Exactly solvable pieces for the mixed-spin (1, 1/2) Heisenberg model on the Union Jack lattice, J = (1, 1/2)

Spins 1 (A sites) and 1/2 (B sites) sit on the infinite Union Jack lattice (the dual of the tiling 4.8²). Its 2D cell has two sites (A, B), and A(1,0) is A shifted by (1,0) cells. Each cell's six bonds form two symmetry classes:
class 1, J₁ = 1: A–A(1,0), A–A(0,1) (making a connected net)
class 2, J₂ = 1/2: A–B, A–B(1,0), A–B(0,−1), A–B(1,−1) (making a connected net)
H = Σ J Sᵢ·Sⱼ counts each bond once, with ħ = 1. Bound the ground-state energy per site, e.

Decimal bounds are rounded outwards (lower ones down, upper ones up). Gaps and percentages come from the printed numbers.

Let cₖ be the mean of ⟨S·S⟩ over class k. The classes have 1 and 2 bonds per site, so e = c₁ + c₂. An operator inequality on a small piece, averaged over its symmetry copies, constrains c₁ and c₂ in any state. Minimizing e under such constraints gives a lower bound. A piece's sites are numbered as listed, and a sum of spins shares its letter with its quantum number.

Single bonds allow −2 ≤ c₁ ≤ 1 for spins 1 and 1 and −1 ≤ c₂ ≤ 1/2 for spins 1/2 and 1, so e ≥ −3, with the optimum c = (−2, −1).

Stars.
(a) On the eight-arm star {A, B, B(1,0), B(0,−1), B(1,−1), A(1,0), A(−1,0), A(0,1), A(0,−1)}, K = S₂+…+S₉ and T = S₁+K give S₁·K = (1/2)T(T+1) − (1/2)K(K+1) − 1, with minimum −7 at (K, T) = (6, 5) (next −6 at (5, 4), then −5 at (4, 3)). Its bonds 1–6, 1–7, 1–8, 1–9 (class 1) and 1–2, 1–3, 1–4, 1–5 (class 2) give 4c₁ + 4c₂ ≥ −7, which the last optimum's −12 violates.
By (a), e = (1/4)(4c₁ + 4c₂) ≥ −7/4, now at c = (−5/4, −1/2).

Simplices.
(b) On the triangle {B, A, A(0,1)}, T = S₁+S₂+S₃ gives S₁·S₂ + S₁·S₃ + S₂·S₃ = (1/2)T(T+1) − 19/8, with minimum −2 at T = 1/2 (next −1/2 at 3/2, then 2 at 5/2). Its bonds 2–3 (class 1) and 1–2, 1–3 (class 2) give c₁ + 2c₂ ≥ −2, which the last optimum's −9/4 violates.
The new optimum also rests on a piece of an earlier kind.
(c) On the four-arm star {A, A(1,0), A(−1,0), A(0,1), A(0,−1)}, K = S₂+S₃+S₄+S₅ and T = S₁+K give S₁·K = (1/2)T(T+1) − (1/2)K(K+1) − 1, with minimum −5 at (K, T) = (4, 3) (next −4 at (3, 2), then −3 at (2, 1)). Its four bonds of class 1 give 4c₁ ≥ −5, which the last optimum's −5 just meets.
By (c) and (b), e = (1/8)(4c₁) + (1/2)(c₁ + 2c₂) ≥ −5/8 − 1 = −13/8, now at c = (−5/4, −3/8).

Complete multipartite pieces.
(d) On the square pyramid {B, A, A(−1,1), A(−1,0), A(0,1)}, K = S₂+S₃, L = S₄+S₅ and T = S₁+K+L give S₁·K + S₁·L + K·L = (1/2)T(T+1) − (1/2)L(L+1) − (1/2)K(K+1) − 3/8, with minimum −6 at (K, L, T) = (2, 2, 1/2) (next −9/2 at (2, 2, 3/2)). Its bonds 2–4, 2–5, 3–4, 3–5 (class 1) and 1–2, 1–3, 1–4, 1–5 (class 2) give 4c₁ + 4c₂ ≥ −6, which the last optimum's −13/2 violates.
By (d), e = (1/4)(4c₁ + 4c₂) ≥ −3/2, now at c = (−1, −1/2).

Pieces with weighted inner bonds.
(e) On the four-triangle windmill {A, B, A(−1,0), B(1,0), A(0,1), B(0,−1), A(0,−1), B(1,−1), A(1,0)}, K = S₂+S₃, L = S₄+S₅, M = S₆+S₇, N = S₈+S₉, P = K+L+M+N and T = S₁+P give 3S₁·P + 2S₈·S₉ + 2S₆·S₇ + 2S₄·S₅ + 2S₂·S₃ = (3/2)T(T+1) − (3/2)P(P+1) + N(N+1) + M(M+1) + L(L+1) + K(K+1) − 14, with minimum −17 at (K, L, M, N, P, T) = (1/2, 1/2, 1/2, 1/2, 2, 1), (1/2, 1/2, 1/2, 3/2, 3, 2), (1/2, 1/2, 3/2, 3/2, 4, 3), (1/2, 3/2, 3/2, 3/2, 5, 4) and (3/2, 3/2, 3/2, 3/2, 6, 5) (next −14), up to swapping like groups of sites. Its four class-1 and eight class-2 bonds, counted with their weights, give 12c₁ + 20c₂ ≥ −17, which the last optimum's −22 violates.
By (c) and (e), e = (1/10)(4c₁) + (1/20)(12c₁ + 20c₂) ≥ −1/2 − 17/20 = −27/20, now at c = (−5/4, −1/10).

Trial states give upper bounds.
Put the whole cell up, reversing with each step along the first or second axis. Then 2 of 2 and 2 of 4 bonds are antiparallel, so c = (−1, 0) and e ≤ −1.
On each antiparallel bond, with i up and j down, now apply exp(−2iθ SˣᵢSʸⱼ), and write s = sin θ, u = cos θ. These gates commute, and a partner of spin S shortens a site's mean spin by u^(2S). Summing 2S over a site's partners gives m = 10 (A) and 4 (B). With g = uᵐ⁻¹, a gated bond's ⟨S·S⟩ is multiplied by gᵢgⱼ + s(gᵢ + gⱼ), and any other's by u^(2S) for each partner that its ends don't share:
  c₁ = −u¹⁸ − 2su⁹
  c₂ = (1/4)u⁶ − (1/4)u¹² − (1/4)su³ − (1/4)su⁹
At s = 0.12, c ≈ (−1.10245, −0.04727) and e ≤ −1.1497.

Each row keeps the pieces above it, except in the last column. Gaps run from the exact fractions above to the −1.1497 of the gated state, relative to its magnitude.
pieces added | inequalities kept for these pieces (the strongest for each left side) | e ≥ | gap | e ≥ from these and single bonds
single bonds | 4 | −3.0000 | 161% | −3.0000
stars | 7 | −1.7500 | 52% | −1.7500
simplices | 1 | −1.6250 | 41% | −2.0000
complete multipartite pieces | 4 | −1.5000 | 30% | −1.5000
pieces with weighted inner bonds | 33 | −1.3500 | 17% | −1.3855
The last column also rests on:
  15c₁ + 9c₂ ≥ −41/2, from weights 5 (1–2, 1–3, 1–4, 1–5) and 2 (3–4, 3–5) on the 5-site piece {A, A(1,0), B, A(−1,0), A(0,1)}
  for simplices, e = (1/2)c₁ + (1/2)(c₁ + 2c₂) ≥ −1 − 1 = −2
  for pieces with weighted inner bonds, e = (1/24)(15c₁ + 9c₂) + (1/32)(12c₁ + 20c₂) ≥ −41/48 − 17/32 = −133/96
Of the inequalities kept in all rows together, 39 aren't printed above, as no bound in the table needs them.

So −1.3500 ≤ e ≤ −1.1497. The gated state leaves slack 0.5902 in (c) and 2.8252 in (e). Multiplied by 1/10 and 1/20, that is 29% and 71% of the gap of 0.2003. With e ≤ −1.1497, single bonds and the lettered inequalities force −1.250 ≤ c₁ ≤ −0.749; −0.401 ≤ c₂ ≤ 0.101.

Varying J₂ alone also uses:
  4c₁ + 16c₂ ≥ −9, from weights 4 (1–2, 1–3, 1–4, 1–5) and 1 (2–4, 2–5, 3–4, 3–5) on the square pyramid {B, A, A(−1,1), A(−1,0), A(0,1)}
The bound is then a broken line:
J₂ | optimal c | e ≥
0 to 5/6 | (−5/4, −1/10) | −5/4 − (1/5)J₂
5/6 to 2 | (−23/28, −5/14) | −23/28 − (5/7)J₂